Saturation field of competing exchange on the stacked ruby lattice, J = (1, −2, 1)

Spins 1/2 sit on the infinite stacked ruby lattice (identical layers directly above each other). Its 3D cell has six sites (A1 to A6), and A4(0,1,0) is A4 shifted by (0,1,0) cells. Each cell's 18 bonds form three symmetry classes:
class 1, J₁ = 1: A1–A3, A1–A6, A2–A4, A2–A5, A3–A6, A4–A5 (in a layer, making triangles)
class 2, J₂ = −2: A1–A2, A1–A4(0,1,0), A2–A3(−1,0,0), A3–A5(0,1,0), A4–A6(−1,0,0), A5–A6 (in a layer, making hexagons)
class 3, J₃ = 1: A1–A1(0,0,1), A2–A2(0,0,1), A3–A3(0,0,1), A4–A4(0,0,1), A5–A5(0,0,1), A6–A6(0,0,1) (between layers, making chains)
H = Σ J Sᵢ·Sⱼ − h Σ Sᶻᵢ counts each bond once, with ħ = 1. Bound h*, the least h at which the fully polarized state is a ground state.

Bounds are rounded outwards (lower ones down, upper ones up), and a tiny safety margin can shift even round values. Gaps come from the printed bounds.

Let p₁, p₂, p₃ average the singlet projector Π = 1/4 − S·S by class, and n average ν = 1/2 − Sᶻ. A cell's energy exceeds the polarized state's by −6p₁ + 12p₂ − 6p₃ + 6hn. Since 0 ≤ Πᵢⱼ ≤ νᵢ + νⱼ, and the antiferromagnetic couplings sum to 4 at A1, h* ≤ 4.

Give a magnon, or one flipped spin, the amplitudes u = −4, −5, −4, 4, 4, 5 on A1, A2, A3, A4, A5, A6, changing sign with each step along the second or third axis. A bond's Π is then (Δu)²/2, and by class Σ(Δu)² is 4 × 9² = 324, 4 × 1² = 4 and 4 × 8² + 2 × 10² = 456. So h* ≥ (324 − 2 × 4 + 456)/(2 × 114) = 193/57 > 3.385.

This optimized state lies below the polarized one for h under its entry, by interval arithmetic.
state | h* ≥
one magnon, with Bloch phases (120°, −120°, 180°) per cell | 3.499
A search for compact bound states of two, three or four magnons found none that beats one magnon.

Spread the coefficients of −6p₁ + 12p₂ − 6p₃ + 6hn over a cluster to make an operator W, perhaps with added terms whose weights cancel over equivalent places. If W ≥ 0, then summing its symmetry copies shows that no state lies below the polarized one, so h* ≤ h. Here is one of 11 clusters tried with tuned weights, the best trade-off of bound and simplicity in its size range:
I, A1 with four of its six neighbours and two further sites: A1, A3, A6, A1(0,0,1), A1(0,0,−1), A5, A5(0,1,0)
The table has the best h at which a search by Newton's method certified each, to 0.001, with the number of free weights in brackets.
cluster | sites | equal weights | tuned weights | added pair terms | added three-site terms | gap relative to 3.499 | seconds
I | 7 | 7.266 | 3.501 (4) | 3.501 (6) | 3.501 (7) | 0.057% | 0.9

At h = 3.51, number the sites of I from 1 to 7 and share out these weights evenly:
Π, class 1, total −6: −4 over 1–2, 1–3; −2 over 2–3
Π, class 2, total 12: 12 over 2–7, 3–6
Π, class 3, total −6: −6 over 1–4, 1–5
ν, total 21.06: 9.01 over 1; 6.02 over 2, 3; 6.02 over 4, 5; 0.01 over 6, 7
With 1 to 6 flipped spins, W's lowest levels are 0.0075, 0.30, 0.98, 2.1, 3.9, 6.5, and no other sector of flipped spins goes below the least of them. Interval Cholesky factorization proves W ≥ 0.0074 outside the polarized state, where it vanishes, so h* ≤ 3.51. The table's 3.501 comes from a separate certificate at that h, with the weights tuned to seven decimals.

The best upper bound is the table's entry for I with tuned weights, whose certificate isn't printed. So 3.499 ≤ h* ≤ 3.501. The two sides are only 0.002 apart.